First stop band for sound in a laminate of three layers

Longitudinal waves cross an infinite laminate of period 1, obeying −(p u′)′ = λ w u with λ = (2πν)². Its layers have thicknesses d = 0.3, 0.5 and 0.2, moduli p = 50, 2 and 1, and densities w = 1, 12 and 1.5. Bound the frequencies ν₁ and ν₂ at the edges of the first gap.

Bounds are rounded outwards (lower ones down, upper ones up). Percentages come from the printed numbers, and those after “at least” are rounded down.

The edges are the two lowest antiperiodic eigenvalues λⱼ = 1/xⱼ, and by Hadamard's theorem the period's transfer matrix has (2 + tr T)/4 = Π(1 − λxⱼ). A layer with r = d/p, m = wd and φ² = λrm multiplies (u, pu′) by [[cos φ, r sin φ/φ], [−λm sin φ/φ, cos φ]]. The running product T is a power series with exact rational coefficients, shown here cut short and rounded:

through layer | r | m | T₁₁ | T₁₂ | T₂₁ | T₂₂
1 | 0.006 | 0.3 | 1 − 0.0009λ + 1.3500×10⁻⁷λ² | 0.006 − 0.0000018λ | −0.3λ + 0.00009λ² | 1 − 0.0009λ + 1.3500×10⁻⁷λ²
2 | 0.25 | 6 | 1 − 0.8259λ + 0.11320λ² | 0.256 − 0.0672268λ | −6.3λ + 1.7305λ² | 1 − 0.7869λ + 0.10344λ²
3 | 0.2 | 0.3 | 1 − 2.1159λ + 0.49682λ² | 0.456 − 0.23429λ | −6.6λ + 2.1703λ² | 1 − 0.8937λ + 0.14813λ²

The full, unrounded product has
(2 + tr T)/4 ≈ 1 − 0.7524 λ + 0.161238 λ² − 0.0130197 λ³ + 0.000548589 λ⁴ − 1.42048×10⁻⁵ λ⁵ + …

The xⱼ are the Green's operator's eigenvalues, all positive, and Newton's identities give its traces sₙ = Σ xⱼⁿ:
s₁ = Σr Σm/4 = 0.456×6.6/4 = 0.7524
s₂ ≈ 0.7524 s₁ − 0.161238 × 2 ≈ 0.243630
s₃ ≈ 0.7524 s₂ − 0.161238 s₁ + 0.0130197 × 3 ≈ 0.101051
s₄ ≈ 0.7524 s₃ − 0.161238 s₂ + 0.0130197 s₁ − 0.000548589 × 4 ≈ 0.0443500
s₅ ≈ 0.7524 s₄ − 0.161238 s₃ + 0.0130197 s₂ − 0.000548589 s₁ + 1.42048×10⁻⁵ × 5 ≈ 0.0199059

Since x₁ ≤ s₁, ν₁ ≥ 0.183 (Lyapunov, Krein). The ratio sₙ/sₙ₋₁ bounds x₁ from below, being a weighted mean of the xⱼ. Likewise the roots of (s₃ − xs₂)(s₅ − xs₄) = (s₄ − xs₃)² are Ritz values, and bound x₁ and x₂ from below. From these s₂ to s₅, x² − 0.61996x + 0.075105 ≈ 0, so x₁ ≥ 0.45483 and x₂ ≥ 0.165. Each leaves less of s₅ for the other: x₁⁵ + x₂⁵ ≤ s₅, with x₂ ≤ x₁, gives x₁ ≤ 0.45632 and x₂ ≤ 0.214. The exact traces confirm all four. Without rounding, in terms of ν = 1/(2π√x), and ending at other traces, against a true gap of about 0.13518 (uncertified, from the roots of 2 + tr T):

last trace | ν₁ | ν₂ | share of the gap proved
1 | ≥ 0.183 | ≥ 0.259 | none
2 | [0.226, 0.280] | ≥ 0.269 | none
3 | [0.233, 0.248] | ≥ 0.286 | 28.1%
4 | [0.2349, 0.2387] | [0.306, 0.563] | 49.8%
5 | [0.23560, 0.23599] | [0.344, 0.392] | 79.9%
6 | [0.235706, 0.235734] | [0.3648, 0.3741] | 95.5%
7 | [0.2357139, 0.2357159] | [0.3697, 0.3715] | 99.1%
8 | [0.2357144, 0.2357147] | [0.37069, 0.37099] | 99.8%
9 | [0.2357145, 0.2357146] | [0.370856, 0.370911] | 99.97%

Nine traces take 34 ms and forbid 0.2357146 < ν < 0.370856, a band 45% as wide as its central frequency. By their upper bounds, the two edges supply at least 60% and 24% of s₁, and 93% and 6.1% of s₃. The travel time is Σ√(rm) ≈ 0.04243 + 1.225 + 0.2449, so Bragg's condition gives ν ≈ 0.331, inside the gap.